A parabolic quantum dot with Dresselhaus coupling and an exchange field

An electron in the continuum plane has H = ½π² + ½r² + 1.25(σ_xπ_x − σ_yπ_y) − 0.1σ_z, with π = p, Pauli matrices σ and ħ = m = e = 1. Enclose E, the lowest level with J = L_z − σ_z/2 = −1/2.

Bounds, including intermediate ones, are rounded outwards (lower ones down, upper ones up). Relative gaps and percentages come from the printed numbers.

With n₊ and n₋ circular quanta, L_z = n₊ − n₋ and the energy is 1 + n₊ + n₋ − 0.1σ_z. The coupling raises n₊ while turning ↓ to ↑, with the squared element 1.5625(n₊ + 1), and raises n₋ while turning ↑ to ↓, with 1.5625(n₋ + 1). The sector is a chain with energies aᵢ and bonds bᵢ from i to i + 1:
i | n₊, n₋, spin | aᵢ | bᵢ²
0 | 0, 0, ↑ | 0.9 | 1.5625
1 | 0, 1, ↓ | 2.1 | 1.5625
2 | 1, 1, ↑ | 2.9 | 3.125
3 | 1, 2, ↓ | 4.1 | 3.125
4 | 2, 2, ↑ | 4.9 | 4.6875
5 | 2, 3, ↓ | 6.1 | 4.6875
6 | 3, 3, ↑ | 6.9 | 6.25
7 | 3, 4, ↓ | 8.1 | 6.25
8 | 4, 4, ↑ | 8.9 | 7.8125
9 | 4, 5, ↓ | 10.1 | 7.8125

Read as a gauge field, the coupling costs 1.5625, and the diamagnetic inequality gives H ≥ 1 − 1.5625 − 0.1 = −0.6625.

Cutting the chain gives upper bounds. For lower bounds, Cauchy–Schwarz trades each bond b of the tail for shifts −w and −b²/w of its two sites. If the tail then stays above ε, there are at most as many levels below ε as negative pivots dᵢ = aᵢ − ε − bᵢ²/dᵢ₊₁.

Keep 4 sites, with w alternating between 0.79 and 0.89 from b₃ on. Site 4 becomes 4.9 − 0.89 − 3.125/0.79 ≥ 0.054, and site 5 becomes 6.1 − 0.79 − 4.6875/0.89 ≥ 0.043. Every two sites these rise by 0.022 and 0.24. At ε = −0.139:
  d₃ = 4.239 − 0.79 ≈ 3.449
  d₂ = 3.039 − 3.125/3.449 ≈ 2.1329
  d₁ = 2.239 − 1.5625/2.1329 ≈ 1.5064
  d₀ = 1.039 − 1.5625/1.5064 ≈ 0.0018
With no negative pivots, E ≥ −0.139. The plain cut at ε = −0.119 has
  d₃ = 4.219
  d₂ = 3.019 − 3.125/4.219 ≈ 2.2783
  d₁ = 2.219 − 1.5625/2.2783 ≈ 1.53318
  d₀ = 1.019 − 1.5625/1.53318 ≈ −0.00012
With one negative pivot, E ≤ −0.119.

Keep 8 sites, with w alternating between 0.79 and 0.83 from b₇ on. Site 8 becomes 8.9 − 0.83 − 6.25/0.79 ≥ 0.1586075, and site 9 becomes 10.1 − 0.79 − 7.8125/0.83 ≥ −0.1026507. Every two sites these rise by 0.022 and 0.12. At ε = −0.1367850:
  d₇ = 8.236785 − 0.79 ≈ 7.447
  d₆ = 7.036785 − 6.25/7.447 ≈ 6.1975
  d₅ = 6.236785 − 4.6875/6.1975 ≈ 5.48043
  d₄ = 5.036785 − 4.6875/5.48043 ≈ 4.18147
  d₃ = 4.236785 − 3.125/4.18147 ≈ 3.48944
  d₂ = 3.036785 − 3.125/3.48944 ≈ 2.14122583
  d₁ = 2.236785 − 1.5625/2.14122583 ≈ 1.50706281
  d₀ = 1.036785 − 1.5625/1.50706281 ≈ 0.000000077
With no negative pivots, E ≥ −0.1367850. The plain cut at ε = −0.1367768 has
  d₇ = 8.2367768
  d₆ = 7.0367768 − 6.25/8.24 ≈ 6.278
  d₅ = 6.2367768 − 4.6875/6.278 ≈ 5.49012
  d₄ = 5.0367768 − 4.6875/5.49012 ≈ 4.18297033
  d₃ = 4.2367768 − 3.125/4.18297033 ≈ 3.48970002
  d₂ = 3.0367768 − 3.125/3.48970002 ≈ 2.141284356
  d₁ = 2.2367768 − 1.5625/2.141284356 ≈ 1.507074556
  d₀ = 1.0367768 − 1.5625/1.507074556 ≈ −0.000000043
With one negative pivot, E ≤ −0.1367768.

In exact arithmetic, with gaps relative to the oscillator energy 1:
sites | first w | lower | upper | relative gap | seconds
1 | 1.1 | −0.3 | 1.0 | 1.3 | 0.03
2 | 0.79 | −0.17 | 0.12 | 0.29 | 0.04
3 | 0.91 | −0.139 | −0.058 | 0.081 | 0.04
4 | 0.79 | −0.139 | −0.119 | 0.020 | 0.04
5 | 0.89 | −0.1370 | −0.1331 | 0.0039 | 0.04
6 | 0.79 | −0.13682 | −0.13624 | 5.8e-4 | 0.04
8 | 0.79 | −0.1367850 | −0.1367768 | 8.2e-6 | 0.04
10 | 0.79 | −0.136784631 | −0.136784563 | 6.8e-8 | 0.05

The eigenstate's weights on sites 0 to 7 are about 0.5012, 0.3448, 0.1175, 0.0301, 0.0054, 8.4e-4, 1.0e-4 and 1.1e-5 (uncertified). They give ⟨σ_z⟩ ≈ 0.248. Second-order perturbation theory from site 0 gives 0.9 − 1.5625/1.2 ≈ −0.402, which is below the best lower bound by 27% of 1.

The lowest level at six values of J:
J | without the coupling | lower | upper
3/2 | 2.1 | 0.41237 | 0.41238
1/2 | 1.1 | −0.09915 | −0.09914
−1/2 | 0.9 | −0.13679 | −0.13678
−3/2 | 1.9 | 0.38017 | 0.38018
−5/2 | 2.9 | 1.00202 | 1.00203
−7/2 | 3.9 | 1.67992 | 1.67993
Of these, J = −1/2 is the lowest.